Density-matrix bounds for CH₃SH⁺ as C–S–H4 bends, (7e, 7o)

The model geometry is Cs, with these bond lengths in Å: C–S 1.78; C–H1 1.09; C–H2, C–H3 1.10; S–H4 1.36. Angles: H1–C–S 108°, H2–C–S 109°, H4–S–C 99°. Dihedrals: H2–C–S–H4 59°, H1–C–S–H4 180°. From there the angle C–S–H4 is set to θ = 75°, 90°, 105°, 120°, 135°, 150°, 165° and 180°, the two arms turning rigidly. At each point H is the Coulomb Hamiltonian of 7 electrons in the 7 natural orbitals of a ²A″ CASSCF/cc-pVDZ solution, with 9 inner orbitals (7 a′, 2 a″) kept full. This finite model is defined by its integrals in double precision, and its lower bounds say nothing about the continuum.

Orbitals at 105° (Cs labels; main atomic weights):
1 (a′): σ(C–H1); C 2p 43%, H1 1s 37%
2 (a′): σ(C–S); S 3p 55%, C 2p 23%
3 (a′): σ(C–S, S–H4); S 3p 49%, H4 1s 29%
4 (a″): S 3p
5 (a′): σ*(C–S, S–H4); H4 1s 37%, S 3p 23%, S 3s 14%
6 (a′): σ*(C–S, S–H4); S 3p 43%, C 2p 23%, H4 1s 18%
7 (a′): σ*(C–H1); H1 1s 53%, C 2p 34%

E(θ) is H's lowest doublet eigenvalue, in millihartree (mEh) from −437.413 hartree. The correlation energy will mean its depth below Φ, the high-spin determinant of these orbitals with most weight in that state. How do the lower bounds hold up along this path, and what do they prove about its shape?

Energy bounds are rounded outwards (lower ones down, upper ones up). The gaps and percentages that follow come from the printed numbers.

⟨H⟩ is linear in the one- and two-electron density matrices (the moments), so its minimum under conditions that every state obeys is a lower bound, here certified in interval arithmetic. The minimizing moments are called the optimum. With annihilators a, occupations n = a†a and their total N, ⟨B†B⟩ ≥ 0 for any linear combination B of monomials aa (D), a†a† (Q) or a†a (G). For aaa (T1) or a†aa (T2), the three-electron terms cancel in ⟨B†B + BB†⟩ ≥ 0. With S_z = S = 1/2, the sum rules are ⟨X(N↑ − 4)⟩ = ⟨X(N↓ − 3)⟩ = ⟨XS₊⟩ = 0 for X = 1 or a†a.

Full CI gives the trial state Ψ (²A″), which is numerically exact, so the gaps below are the lower bounds' own slack.
θ | natural occupations | weight of Φ | correlation energy | E ≤
75° | 1.98 1.98 1.97 1.00 0.03 0.02 0.02 | 0.96 | 55.7 | −34.225
90° | 1.98 1.98 1.97 1.00 0.03 0.02 0.02 | 0.96 | 53.3 | −50.955
105° | 1.98 1.98 1.97 1.00 0.03 0.02 0.02 | 0.97 | 52.4 | −52.488
120° | 1.98 1.98 1.97 1.00 0.03 0.02 0.02 | 0.96 | 53.0 | −41.394
135° | 1.98 1.97 1.97 1.00 0.04 0.02 0.02 | 0.96 | 54.6 | −20.340
150° | 1.98 1.97 1.97 1.00 0.05 0.02 0.01 | 0.96 | 56.4 | 7.214
165° | 1.98 1.98 1.97 1.00 0.05 0.02 0.01 | 0.96 | 56.7 | 34.870
180° | 1.98 1.98 1.96 1.00 0.04 0.02 0.01 | 0.96 | 54.8 | 49.204

Lower bounds, with each gap as a share of the correlation energy:
θ | DQ | DQG | DQG+T1 | DQG+T1+T2
75° | −142.3 (194%) | −36.96 (4.9%) | −34.802 (1.0%) | −34.275 (0.090%)
90° | −137.0 (161%) | −53.84 (5.4%) | −51.457 (0.94%) | −50.996 (0.077%)
105° | −135.5 (158%) | −55.73 (6.2%) | −53.041 (1.1%) | −52.530 (0.080%)
120° | −127.9 (163%) | −44.77 (6.4%) | −42.031 (1.2%) | −41.438 (0.083%)
135° | −114.3 (172%) | −23.73 (6.2%) | −21.041 (1.3%) | −20.386 (0.084%)
150° | −95.9 (183%) | 3.84 (6.0%) | 6.455 (1.3%) | 7.168 (0.082%)
165° | −69.9 (185%) | 31.19 (6.5%) | 34.051 (1.4%) | 34.823 (0.083%)
180° | −42.2 (167%) | 45.62 (6.5%) | 48.406 (1.5%) | 49.163 (0.075%)
mean seconds | 0.5 | 0.8 | 1.5 | 11

Next is the DQG optimum, uncertified. An eigenvalue is the least value of a condition's mean square over B with coefficients of norm 1 (– if above −10⁻⁵).
θ | DQG gap | largest difference from Ψ's occupations | T1 eigenvalue | T2 eigenvalue | gap closed by T1
75° | 2.735 | 0.0038 | −0.0033 | −0.0050 | 79%
90° | 2.885 | 0.0025 | −0.0032 | −0.0064 | 83%
105° | 3.242 | 0.0035 | −0.0034 | −0.0062 | 83%
120° | 3.376 | 0.0037 | −0.0033 | −0.0061 | 81%
135° | 3.39 | 0.0027 | −0.0033 | −0.0054 | 79%
150° | 3.374 | 0.0030 | −0.0030 | −0.0051 | 78%
165° | 3.68 | 0.0026 | −0.0034 | −0.0059 | 78%
180° | 3.584 | 0.0031 | −0.0034 | −0.0066 | 78%

At 105°, Ψ has the leading weights |2221000⟩ 0.966, |2111110⟩ 0.0055, |0221002⟩ 0.0051 (digits are occupations of that point's natural orbitals, in order). The DQG optimum violates T1, for example on orbitals 2 [σ(C–S)] and 4 [S 3p]. For B = a₄↓a₄↑a₂↑ (braces are anticommutators), {B†, B} = n₂↑n₄↑n₄↓ + (1−n₂↑)(1−n₄↑)(1−n₄↓) = 1 − n₂↑ − n₄↑ − n₄↓ + n₂↑n₄↑ + n₂↑n₄↓ + n₄↑n₄↓ has the rounded mean 0.0000 in Ψ, but −0.0006 in that optimum. Alone, this inequality gains next to nothing.

At 165°, where the DQG gap is largest in mEh, Ψ has the leading weights |2221000⟩ 0.957, |2201200⟩ 0.011, |2121100⟩ 0.0079. The DQG optimum violates T1, for example on orbitals 2 [σ(C–S, S–H4)] and 4 [S 3p]. For B = a₄↓a₄↑a₂↑, {B†, B} = n₂↑n₄↑n₄↓ + (1−n₂↑)(1−n₄↑)(1−n₄↓) = 1 − n₂↑ − n₄↑ − n₄↓ + n₂↑n₄↑ + n₂↑n₄↓ + n₄↑n₄↓ has the rounded mean 0.0000 in Ψ, but −0.0011 in that optimum. Alone, this inequality gives E ≥ 31.23, closing 1.1% of the gap.

At 180°, Ψ has the leading weights |2221000⟩ 0.960, |2201200⟩ 0.013, |1221100⟩ 0.0058. The DQG optimum violates T2, for example on orbitals 4 [S 3p] and 7 [σ*(C–S, S–H4)]. For B = a†₇↑a₄↓a₄↑, {B†, B} = n₄↑n₄↓(1−n₇↑) + (1−n₄↑)(1−n₄↓)n₇↑ = n₇↑ + n₄↑n₄↓ − n₄↑n₇↑ − n₄↓n₇↑ has the rounded mean 0.0000 in Ψ, but −0.0012 in that optimum. Alone, this inequality, the better of two tried, gives E ≥ 45.66, closing 1.1% of the gap.

One point's lower bound and another's upper bound enclose E(180°) − E(105°), which the trial energies put at 101.692.
conditions | at least | at most | width over that
DQG | 45.62 − (−52.488) = 98.108 | 49.204 − (−55.73) = 104.934 | 6.7%
DQG+T1 | 48.406 − (−52.488) = 100.894 | 49.204 − (−53.041) = 102.245 | 1.3%
DQG+T1+T2 | 49.163 − (−52.488) = 101.651 | 49.204 − (−52.530) = 101.734 | 0.082%
DQG+T1 proves that 105° is the lowest of these points in this orbital space, whereas DQG cannot rule out 90°.